Pairing of 6 active electrons in shells of a circular disc: quasi-spin bounds

Above 15 frozen levels, the model keeps five levels at ε = 0, 0.4, 1.4, 1.7, 3.4 (in model units), with room for Ω = 2, 1, 2, 2, 2 time-reversed pairs. All 6 electrons are paired (seniority 0). With p_j pairs in level j, and S₊ = Σ S_j₊ creating a pair in any state,
H = 0.8 p₂ + 2.8 p₃ + 3.4 p₄ + 6.8 p₅ − G S₊S₋, G = 0.2.
Bound the lowest energy E in this sector.

Bounds are rounded outwards (lower ones down, upper ones up), and the terms that go into them to the safe side. Gaps come from the printed numbers, unless stated otherwise.

The levels are quasi-spins 1, 1/2, 1, 1, 1, with S_j₊S_j₋ = p_j(Ω_j − p_j + 1). The Fermi sea p = (2, 1, 0, 0, 0) gives E ≤ 0.8 − 0.2·(2·1 + 1·1) = 0.2. The total quasi-spin is ≤ 9/2, so its Casimir gives S₊S₋ ≤ 3·7 = 21 and E ≥ 0.8 − 0.2·21 = −3.4. The state φ that attains 21 fills each level to 1/3, and has energy (1/3)·26.8 − 4.2 ≤ 4.734.

Cauchy–Schwarz. With weights w = 0.417, 0.26, 0.145, 0.119, 0.059 of sum 1, S₊S₋ ≤ Σ S_j₊S_j₋/w_j, so H ≥ Σ f_j(p_j) with convex f_j:
f₁ = −(0.2/0.417) p(3 − p), increments −0.959, 0
f₂ = 0.8 p − (0.2/0.26) p(2 − p), increments 0.031
f₃ = 2.8 p − (0.2/0.145) p(3 − p), increments 0.041, 2.800
f₄ = 3.4 p − (0.2/0.119) p(3 − p), increments 0.039, 3.400
f₅ = 6.8 p − (0.2/0.059) p(3 − p), increments 0.020, 6.800
The 3 smallest increments end at 0.020 (next: 0.031) and give p = (2, 0, 0, 0, 1), so E ≥ −0.9593 + 0 + 0 + 0 + 0.0203 ≥ −0.939.

Pair vibrations (RPA). Close the lowest two levels, with three pairs and energy 0.8. Let b = S_j₋/√Ω_j above and S_j₊/√Ω_j below. Then b†b is at most the number of excitations and [b, b†] ≤ 1, so Bogoliubov's sum of squares for true bosons, if stable, still bounds H from below. Give the bosons the coupling 0.17, and bound the other 0.03 of G by the Casimir. The modes solve
2/z + 1/(z − 0.8) + 2/(2.8 − z) + 2/(3.4 − z) + 2/(6.8 − z) = 1/0.17.
At z = 1.4055 the left side is at most 1.42299 + 1.65153 + 1.43421 + 1.00276 + 0.37075 < 1/0.17, so this chemical potential is stable, and the roots below that are ≤ 0.3222 and 1.4055. Their shifts from the closed levels give the zero-point energy, so E ≥ 0.8 − (0.3222 − 0) − (1.4055 − 0.8) − 0.03·21 ≥ −0.758.

Two-level pieces. Write H as a sum of four pieces, each with one step of the spectrum and a share of G, so that E is at least the sum of their minima. With q pairs above level k, a piece is tridiagonal in q, for two quasi-spins that Perron–Frobenius makes maximal.
k | piece | quasi-spins | q | lowest ≥
1 | 0.8 q − 0.026 S₊S₋ | 1, 7/2 | 1 to 3 | 0.5421
2 | 2 q − 0.158 S₊S₋ | 3/2, 3 | 0 to 3 | −0.9318
3 | 0.6 q − 0.014 S₊S₋ | 5/2, 2 | 0 to 3 | −0.1386
4 | 3.4 q − 0.002 S₊S₋ | 7/2, 1 | 0 to 2 | −0.0301
Piece 1 has diagonal (0.566, 1.236, 2.01) and off-diagonal −0.026·(√24, √30). Shifted by −0.5421, its pivots are 0.0239, 0.0151, 0.12 > 0.
Piece 2 has diagonal (−0.474, 0.42, 1.946, 4.104) and off-diagonal −0.158·(√18, √40, 6). Shifted by 0.9318, its pivots are 0.458, 0.370, 0.181, 0.066 > 0.
Piece 4 has diagonal (−0.03, 3.372, 6.782) and off-diagonal −0.002·(√30, √24). Shifted by 0.0301, its pivots are 0.000100, 2.20, 6.8 > 0.
Summing all four, E ≥ −0.559.

Barta. No off-diagonal element of H is positive, so E is at least the least local energy Hψ/ψ of any ψ > 0. With the amplitude Π x_j^p_j on each placement of the 3 pairs, Hψ/ψ = Σ 2ε_j p_j − G[3 + (Σ p_j/x_j)(Σ (Ω_j − p_j) x_j)]. For x = 1, 1, 0.246, 0.208, 0.111, the five lowest of the 26 fillings p and the highest are
(0, 0, 0, 1, 2): 17 − 0.2·(3 + 22.8258·3.7) ≥ −0.492
(0, 0, 1, 2, 0): 9.6 − 0.2·(3 + 13.6805·3.468) ≥ −0.489
(2, 1, 0, 0, 0): 0.8 − 0.2·(3 + 3·1.13) ≥ −0.478
(0, 0, 2, 1, 0): 9 − 0.2·(3 + 12.9378·3.43) ≥ −0.476
(0, 0, 0, 2, 1): 13.6 − 0.2·(3 + 18.6244·3.603) ≥ −0.421
(0, 1, 0, 0, 2): 14.4 − 0.2·(3 + 19.0181·2.908) ≥ 2.739
So E ≥ −0.492.

The projected BCS state (S₁₊ + 0.73 S₂₊ + 0.12 S₃₊ + 0.099 S₄₊ + 0.046 S₅₊)³|0⟩/3! has a squared norm of about 0.644, the t³ coefficient of (1 + t)² (1 + 0.5329 t) (1 + 0.0144 t)² (1 + 0.009801 t)² (1 + 0.002116 t)². It has ⟨p⟩ ≈ 1.91, 0.915, 0.0967, 0.0662, 0.0144 and, from unrounded values, Σ 2ε_j⟨p_j⟩ ≤ 1.32565 and ⟨S₊S₋⟩ ≥ 7.36486, so E ≤ 1.32565 − 0.2·7.36486 ≤ −0.1473. Barta's least and greatest local energies Hψ/ψ for a converged ψ > 0 (26 components, 20 ms) give −0.1546 ≤ E ≤ −0.1545, with ⟨p⟩ ≈ 1.90, 0.909, 0.105, 0.0679, 0.0150. That upper bound is a gain of 0.3545 on the sea, of which this projected state misses 2.0%.

The column G = 0.2 gives the gap from each lower bound above to −0.1545, as a share of that gain. The other two use their own gains, and retuned, unrounded bounds.
method | G = 0.05 | G = 0.2 | G = 0.8 | time
Casimir | 5979% | 916% | 82% | <1 ms
Cauchy–Schwarz | 1073% | 221% | 64% | 40 ms
bosons | 4.6% | 170% | 48% | 90 ms
two-level pieces | 85% | 114% | 9.7% | 70 ms
Barta | 172% | 95% | 4.9% | 50 ms